Rydberg blockade on a hexagonal prism with all its sides capped, at detuning Δ = 4

Among 18 atoms, the blockaded pairs are the path 1–2–…–6, the path 7–8–…–12, 1–6, 1–7, 1–13, 1–18, 2–8, 2–13, 2–14, 3–9, 3–14, 3–15, 4–10, 4–15, 4–16, 5–11, 5–16, 5–17, 6–12, 6–17, 6–18, 7–12, 7–13, 7–18, 8–13, 8–14, 9–14, 9–15, 10–15, 10–16, 11–16, 11–17, 12–17, 12–18. No such pair may be doubly excited. In units of half the Rabi frequency, H = −Σ σˣᵢ − Δk on the allowed configurations, where k counts excited atoms and Δ = 4. Bound the lowest energy E₀.

Bounds, including those on Hψ/ψ, ⟨k⟩ and the cliques' levels, are rounded outwards (lower ones down, upper ones up). Widths come from the printed bounds.

Keeping the blockade only inside the cliques {1,7,18}, {2,8,13}, {3,9,14}, {4,10,15}, {5,11,16}, {6,12,17} enlarges the space, which can only lower the energy. Each clique is then a superatom whose drive grows as √size, with lowest level −(4 + √(16 + 4×3))/2 > −4.646, so E₀ ≥ −6×4.646 = −27.876.

Off-diagonal elements are ≤ 0, so E₀ ≥ min Hψ/ψ for any ψ > 0 (Barta). The N(k) configurations with k excitations leave at most F(k) atoms free to be excited. Take ψ = 1.54ᵏ. Then Hψ/ψ (last column) is lowest for an excited set that leaves the most free:
k | N | such a set | its free atoms | F | −k/1.54 − 4k − 1.54F ≥
0 | 1 | {} | {1…18} | 18 | −27.72
1 | 18 | {13} | {3,4,5,6,9,10,11,12,14…18} | 13 | −24.67
2 | 111 | {13,14} | {4,5,6,10,11,12,15,16,17,18} | 10 | −24.7
3 | 276 | {13,14,15} | {5,6,11,12,16,17,18} | 7 | −24.73
4 | 255 | {13,14,15,16} | {6,12,17,18} | 4 | −24.76
5 | 66 | {1,3,5,8,10} | {12} | 1 | −24.79
6 | 3 | {1,3,5,8,10,12} | {} | 0 | −27.9
So this ψ gives E₀ ≥ −27.90. From above, ψ = 13ᵏ weights the rows by N×169ᵏ, mostly k = 5 (11.5%) and k = 6 (88.2%). The unrounded weights give ⟨k⟩ ≥ 5.879, so E₀ ≤ −(4 + 2/13)⟨k⟩ ≤ −24.42.

Now let ψ be any function of k. Barta gives E₀ ≥ −25.87 if every ratio r(k) = ψ(k+1)/ψ(k) has F(k)r(k) ≤ 25.87 − 4k − k/r(k−1). Rounding each down:
  r(0) = 25.87/18 → 1.437
  r(1) = (25.87 − 4 − 1/1.437)/13 → 1.628
  r(2) = (25.87 − 8 − 2/1.628)/10 → 1.664
  r(3) = (25.87 − 12 − 3/1.664)/7 → 1.723
  r(4) = (25.87 − 16 − 4/1.723)/4 → 1.887
  r(5) = (25.87 − 20 − 5/1.887)/1 → 3.22
and finally 25.87 − 24 − 6/3.22 ≈ 0.0066 ≥ 0. This is a tridiagonal eigenproblem with squared off-diagonals (k+1)F(k) = 18, 26, 30, 28, 20, 6. Rayleigh's upper bound replaces F(k) by its mean (k+1)N(k+1)/N(k), giving 18, 2²×111/18 ≈ 24.7, 3²×276/111 ≈ 22.4, 4²×255/276 ≈ 14.8, 5²×66/255 ≈ 6.47, 6²×3/66 ≈ 1.64.

Barta's and Rayleigh's bounds, each optimized separately, with parameters counted after symmetry and widths relative to the 1.4244 that driving provably gains below −24:
  ψ(k), from the two tridiagonal eigenvalues (6 parameters): [−25.8661, −24.4607], 98.7%
  a factor per excited atom (2 parameters): [−27.8746, −25.4240], 172%
  × a function of k (7 parameters): [−25.8661, −25.4242], 31%
  × a factor per free atom (9 parameters): [−25.5083, −25.4244], 5.9%
  × second-neighbour pair factors (12 parameters): [−25.4390, −25.4244], 1.0%
  eigenvector (all 730 configurations): [−25.4245, −25.4244]

Eigenvectors also give E₀ ≥ −24.0107 at Δ = 3.75 and −26.8475 at 4.25. By concavity in Δ, the ground state's ⟨k⟩ lies between 4(25.4244 − 24.0107) = 5.6548 and 4(26.8475 − 25.4244) = 5.6924. So a measurement finds one of the 3 maximum independent sets with probability ≥ ⟨k⟩ − 5 ≥ 0.6548 (numerically 0.72).